Bounds on ground-state correlations in the extended Hubbard model on the two-leg ladder with flux π at n = 1/4

Spin-½ electrons move on an infinite one-dimensional lattice with sites A and B in each cell. Each cell's bonds, with the far end's cell offset in brackets, are of two types:
  α: A–A(1), with t = 1; B–B(1), with t = −1
  β (rungs): A–B, with t = 1
Each site has three bonds.

  H = Σ_bonds [−t T_ij + V n_i n_j] + Σ_sites U d_i,

with T_ij = Σ_σ (c†_iσ c_jσ + h.c.), n_i = n_i↑ + n_i↓ and d_i = n_i↑ n_i↓. Here V = 1.5 and U = 2. There are n = 1/4 electrons per site, or 1/2 per cell, and e is the ground-state energy per site. What can be proved about ⟨d(A0)⟩ and ⟨n(A0) n(B0)⟩ and about other local means, in any ground state averaged over the translations and point symmetries of H? Sites are named by position, so B1 is site B of cell 1.

Bounds and proved ranges are rounded outwards (lower ends down, upper ends up), and a tiny safety margin can shift even round values. Percentages and ratios come from the printed numbers.

Averaging also over spin rotations changes none of the means bounded here. The state's expectation values (moments) have the given density, and obey four more kinds of constraint. Minimizing and maximizing a mean over all symmetric moments that do so is a semidefinite program, whose dual certifies the range. Symmetries may change signs of c, so within a type a hopping on a bond of opposite t counts with a minus sign.

Positivity: ⟨O†O⟩ ≥ 0 for every O on one bond, and for all linear combinations of the following. Operators are taken from windows: those of radius 0 to 3, counted in bonds, around the sites A0 B0 A1 hold 3, 7, 11 and 15 sites. The largest supplies c_i; b_i. That of radius 1 supplies S_i; {n_i, n_i²}; c_i c_i; c†_i c_j; c_i c_j; ñ_i c_j; S_i c_j; c†_i c_j c_j; S_i S_j. Here a pair i, j is a bond; ñ_i = n_i − 1; b_iσ = (2n_i,−σ − 1)c_iσ; S is the spin. Adjoints and all spin components are included. Positivity is also imposed for all O on the sites A0 B0 A1 B1. These involve 746 moments and give e ≥ −0.5181.

Energy: a ground state lies below every trial state. Uncorrelated sites, filled at random so as to minimize just the on-site terms, have energy 9/64. A Hartree–Fock state in a quadrupled cell (local spins up to 0.20, a net spin of 0.12 per site, densities that differ by up to 0.25 on equivalent sites) gives e ≤ −0.4482. Matrix-product states of bond dimension 16, 40 and 100 give e ≤ −0.4617, −0.4645 and −0.4656. So the moments' energy is held below −0.4656.

Stationarity: ⟨[H, O]⟩ = 0 for every number-conserving O. A search among O of low degree gave four independent equations with no new moments, raising the bound to −0.5178.

Stability: the state is a ground state of H − μN for some chemical potential μ, so ⟨O†[H − μN, O]⟩ ≥ 0. This is imposed for linear combinations of one-site operators from the window of radius 1. Since μ is unknown, they have to conserve N. For Hermitian O it is the sum rule ⟨[O, [H, O]]⟩ ≥ 0, and with X_ij = Σ_σ (c†_iσ c_jσ + h.c.) n_i,−σ:
  O = d(A0) gives ⟨X(A0,B0)⟩ + 2⟨X(A0,A1)⟩ ≥ 0;
  O = n(A0) gives ⟨T(A0,B0)⟩ + 2⟨T(A0,A1)⟩ ≥ 0.

The table has the proved ranges as constraints are added, and then as some are weakened again.
constraints | ⟨d(A0)⟩ | ⟨n(A0) n(B0)⟩ | seconds
single bonds and energy | 0.0000 to 0.0623 | 0.000 to 0.204 | 0.1
positivity and energy | 0.0000 to 0.0218 | 0.000 to 0.086 | 5
+ stationarity | 0.0000 to 0.0179 | 0.000 to 0.084 | 5
+ stability | 0.0000 to 0.0179 | 0.000 to 0.084 | 6
all four, with the mean-field ceiling −0.4482 | 0.0000 to 0.0221 | 0.000 to 0.097 | 6
no energy ceiling | 0.0000 to 0.1251 | 0.000 to 0.501 | 5
no energy ceiling and no stability | 0.0000 to 0.1251 | 0.000 to 0.501 | 5
For ⟨d(A0)⟩, stationarity narrows the range by 18%. With no ceiling it is 7.0 times as wide. For ⟨n(A0) n(B0)⟩, stationarity narrows the range by 2.3%. With no ceiling it is 6.0 times as wide.

With all constraints, and P_ij = c†_i↑ c†_i↓ c_j↓ c_j↑ + h.c., the proved ranges are these, beside uncertified values.
mean | bonds apart | proved range | best trial state | mean field
⟨d(A0)⟩ | 0 | 0.0000 to 0.0179 | 0.0024 | 0.0000
⟨T(A0,A1)⟩ | 1 | 0.313 to 0.458 | 0.406 | 0.390
⟨T(A0,B0)⟩ | 1 | 0.140 to 0.316 | 0.220 | 0.228
⟨T(A0,A2)⟩ | 2 | 0.135 to 0.495 | 0.354 | 0.285
⟨T(A0,B2)⟩ | 3 | 0.008 to 0.255 | 0.148 | 0.119
⟨S(A0)·S(B0)⟩ | 1 | −0.057 to 0.020 | −0.001 | 0.010
⟨S(A0)·S(A1)⟩ | 1 | −0.030 to 0.008 | −0.004 | 0.004
⟨S(A0)·S(B1)⟩ | 2 | −0.076 to 0.030 | 0.0002 | 0.015
⟨S(A0)·S(A2)⟩ | 2 | −0.101 to 0.092 | −0.017 | 0.008
⟨n(A0) n(B0)⟩ | 1 | 0.000 to 0.084 | 0.032 | 0.041
⟨n(A0) n(A1)⟩ | 1 | 0.000 to 0.040 | 0.015 | 0.016
⟨n(A0) n(A2)⟩ | 2 | 0.000 to 0.142 | 0.038 | 0.032
⟨n(A0) n(B1)⟩ | 2 | 0.002 to 0.121 | 0.061 | 0.060
⟨P(A0,A1)⟩ | 1 | −0.023 to 0.035 | 0.002 | −0.00001
⟨P(A0,B0)⟩ | 1 | −0.029 to 0.036 | 0.001 | 0.00001
⟨P(A0,A2)⟩ | 2 | −0.030 to 0.036 | 0.003 | 0.000

The sign of the spin correlation is left open for ⟨S(A0)·S(B0)⟩, ⟨S(A0)·S(A1)⟩, ⟨S(A0)·S(B1)⟩ and ⟨S(A0)·S(A2)⟩. The ranges exclude none of the mean-field values. The energy itself is known to 8.6% of the 0.6062 gained over the uncorrelated sites: −0.5178 ≤ e ≤ −0.4656.